Intermediate Hamiltonians for a charge screened by a Gaussian cloud

In the continuum in three dimensions, H = −½∇² + V(r) in atomic units, with V(r) = −erfc(0.02r)/r. Bound the lowest level E with ℓ = 1, by splitting off a solvable Coulomb Hamiltonian H₀ and projecting the rest on N functions. Errors, in brackets, are relative to the binding energy.

Bounds are rounded outwards (lower ones down, upper ones up), and the Sturmians' κ and Z in the safe direction. Errors come from the printed numbers.

Write H = H₀ + W with W > 0. By Cauchy–Schwarz, W ≥ Σ|i⟩(B⁻¹)ᵢⱼ⟨j| for any N functions, where Bᵢⱼ = ⟨i|1/W|j⟩. Bazley takes H₀'s lowest eigenstates, so the levels are bounded below by those of an N×N matrix, but capped at the first level of H₀ that is left out. Ritz's upper bound uses ⟨i|W|j⟩ in place of B⁻¹. Integrals and eigenvalues are enclosed in interval arithmetic, and errors are measured from the middle of a validated node count's interval. The tables give that matrix's lowest eigenvalue, the cap, and the resulting bounds.

For ℓ = 1, −0.102522179 < E < −0.102522178, and the next level is between −0.03351748 and −0.03351747. The base potential −1/r leaves W = 1/r − erfc(0.02r)/r. H₀'s levels begin −1/8, −1/18 and −1/32, and its first two reduced radial functions are r²e^(−r/2) and (1 − r/6)r²e^(−r/3). In the first, ⟨1/W⟩ ≈ 44.488722, whose inverse 0.022477607 replaces ⟨W⟩ ≈ 0.0224779145. For N = 2, with normalized functions, B ≈ [[44.48872151, −0.1508533624], [−0.1508533624, 45.37833354]] and B⁻¹ ≈ [[0.0224778604, 0.0000747242254], [0.0000747242254, 0.0220371969]].
N | matrix's lowest | cap | lower | Ritz | lower, next level
1 | −0.102522393 | −1/18 | −0.10252240 (0.00022%) | −0.102522085 (0.000091%) | −0.0556 (66%)
2 | −0.1025222205 | −1/32 | −0.102522221 (0.000041%) | −0.102522167 (0.000011%) | −0.03351828 (0.0024%)
3 | −0.1025222015 | −0.02 | −0.102522202 (0.000023%) | −0.1025221734 (5.0×10⁻⁶%) | −0.03351782 (0.0010%)

Bound Coulomb states are not complete, but the Sturmians Sₙ, which are r² e^(−κr) times Laguerre polynomials orthonormal in the weight 1/r, are. With a base −Z/r, they make H₀ + ½κ² diagonal, with entries κ(n + 2) − Z for n = 0, 1, …. Projecting W on Sₙ/r then proves E ≥ −½κ² if that diagonal plus B⁻¹ is positive, and no omitted entry is negative. Any Z ≥ 1 keeps W positive, and Z is taken about as large as the omitted entries allow. The Ritz column uses its own κ, at which −½κ² is its result. For N = 1, κ = 0.452898 and Z = 1.35 give the entries −0.444204 and 0.008694, and B⁻¹ ≈ 0.44420496 lifts the first to 9.6×10⁻⁷. For N = 2, κ = 0.4528184 and Z = 1.81 give the entries −0.9043632, −0.4515448 and 0.0012736. Then B ≈ [[1.10295523, 0.0569647511], [0.0569647511, 1.05370221]], and the sum [[0.004830507, −0.04915240], [−0.04915240, 0.5001472]] has determinant 6.1×10⁻⁹.
N | κ | Z | lower | Sturmian Ritz | time
1 | 0.452898 | 1.35 | −0.102559 (0.036%) | −0.1012 (1.3%) | 90 ms
2 | 0.4528184 | 1.81 | −0.102522252 (0.000072%) | −0.102506 (0.016%) | 0.3 s
From below, these Sturmians don't beat the best result with three bound states.